Do 6gπ and 6hπ cross in LiHe⁴⁺?

An electron in ℝ³ has H = −½Δ − 3/r_A − 2/r_B in atomic units, with A and B fixed R apart. In ξ = (r_A+r_B)/R and η = (r_B−r_A)/R, the level 6gπ has axial angular momentum m = 1, one node in ξ and 3 nodes in η, and 6hπ has m = 1, no node in ξ and 4 nodes in η (the names are those of the united atom). Are their energies E(R) ever equal?

Bounds are rounded outwards (lower ones down, upper ones up). The column "apart by at least" and the percentage come from the printed bounds.

6gπ starts from charge 5's 6g as −25/72 − 0.001704R². 3pπ, 4dπ, 5fπ and 6gπ never cross, so at large R they end at −1/2 (n = 3 on A), −9/32 (n = 4 on A), −2/9 (n = 3 on B) and −9/50 (n = 5 on A), 6gπ with parabolic numbers n₁ = 1, n₂ = 2. There it is about −9/50 − 2/R − 5/R².
6hπ starts from charge 5's 6h as −25/72 − 0.0009713R². 2pπ, 3dπ, 4fπ, 5gπ and 6hπ never cross, so at large R they end at −9/8 (n = 2 on A), −1/2 (n = 2 on B), −1/2 (n = 3 on A), −9/32 (n = 4 on A) and −2/9 (n = 3 on B), 6hπ with parabolic numbers n₁ = 0, n₂ = 1. There it is about −2/9 − 3/R − 27/(4R²).
These series put 6gπ lower at small R and 6hπ lower at large R.

With E = −2p²/R², 2r_Ar_B(H−E) is the sum of X = −∂(ξ²−1)∂ + 1/(ξ²−1) + p²(ξ²−1) − 5Rξ on ξ > 1 and Y = −∂(1−η²)∂ + 1/(1−η²) + p²(1−η²) − Rη on |η| < 1. 6gπ pairs X's second eigenvalue α with Y's fourth β, and 6hπ the lowest with the fifth. As α + β grows with p and vanishes at the level, a level is above a trial energy exactly when its α + β > 0 there. On Laguerre and Legendre series, X and Y are diagonal plus a sum of squares. Dropping the squares beyond a cut gives exact floors under α and β, and zeroing the coefficients beyond it gives ceilings.
At R = 5 and p = 2.18, 6gπ has α ≤ −22.9 and β ≤ 22.7, so α + β ≤ −0.2; 6hπ has α ≥ −32.2 and β ≥ 32.5, so α + β ≥ 0.3. So 6gπ < −2(2.18/5)² < 6hπ.
At R = 8 and p = 3.6, 6gπ has α ≥ −26.1 and β ≥ 27.2, so α + β ≥ 1.1; 6hπ has α ≤ −37.8 and β ≤ 37.1, so α + β ≤ −0.7. So 6hπ < −2(3.6/8)² < 6gπ.
Hence they cross between 5 and 8. At 8, cuts at N Laguerre and L Legendre terms give:
N | L | 6hπ | 6gπ | apart by at least | time
3 | 6 | [−0.485, −0.408] | [−0.409, −0.385] | overlap | 7 ms
4 | 8 | [−0.4202, −0.4176] | [−0.3915, −0.3910] | 0.0261 | 7 ms

Bisecting [5, 8], with cuts that enclose each level to 1/30 of their difference before rounding:
R | 6gπ | 6hπ | lower | N, L (each the larger of the two levels')
6 | [−0.3917, −0.3916] | [−0.3883, −0.3881] | 6gπ | 5, 9
7 | [−0.394, −0.393] | [−0.404, −0.403] | 6hπ | 5, 9
6.5 | [−0.3930, −0.3929] | [−0.3958, −0.3956] | 6hπ | 5, 9
6.2 | [−0.3923, −0.3922] | [−0.3912, −0.3911] | 6gπ | 5, 9
6.4 | [−0.3928, −0.3927] | [−0.3942, −0.3941] | 6hπ | 5, 9
6.3 | [−0.39253, −0.39252] | [−0.39267, −0.39266] | 6hπ | 5, 10
6.25 | [−0.39241, −0.39239] | [−0.39194, −0.39191] | 6gπ | 5, 9
6.28 | [−0.39248, −0.39247] | [−0.39237, −0.39236] | 6gπ | 5, 10
A crossing lies in [6.28, 6.3], a range of 0.32%. The product RE falls as R grows, by the virial theorem, so the energy there is between 6.3×(−0.39253)/6.28 ≥ −0.3938 and 6.28×(−0.39247)/6.3 ≤ −0.3912, using long cuts for 6gπ's floor at 6.3 and its ceiling at 6.28.

There, uncertified, 6gπ has kinetic energy 0.408, ⟨ξ⟩ = 1.88 and ⟨η⟩ = −0.07 in its eigenfunctions of X and Y, and 6hπ has 0.487, 1.91 and −0.05, so the slopes differ by 0.079/6.28 ≈ 0.013. Both have m = 1, yet the non-crossing rule fails, because α is a further conserved quantity: about −24.3 for 6gπ and −34.2 for 6hπ.

Since RE falls, on a stretch [x, y] the difference 6gπ − 6hπ is at least (y × 6gπ's floor at y − x × 6hπ's ceiling at x)/y:
on [11.7, 15], (11.7×0.441 − 15×0.335)/15 ≥ 0.00898;
on [10.1, 11.7], (10.1×0.437 − 11.7×0.367)/11.7 ≥ 0.0102;
on [9.14, 10.1], (9.14×0.43 − 10.1×0.38)/10.1 ≥ 0.00912;
on [8.51, 9.14], (8.51×0.424 − 9.14×0.386)/9.14 ≥ 0.00877;
on [8.06, 8.51], (8.06×0.418 − 8.51×0.39)/8.51 ≥ 0.00589;
on [8, 8.06], (8×0.417 − 8.06×0.391)/8.06 ≥ 0.0228.
That excludes a crossing from 8 to 15.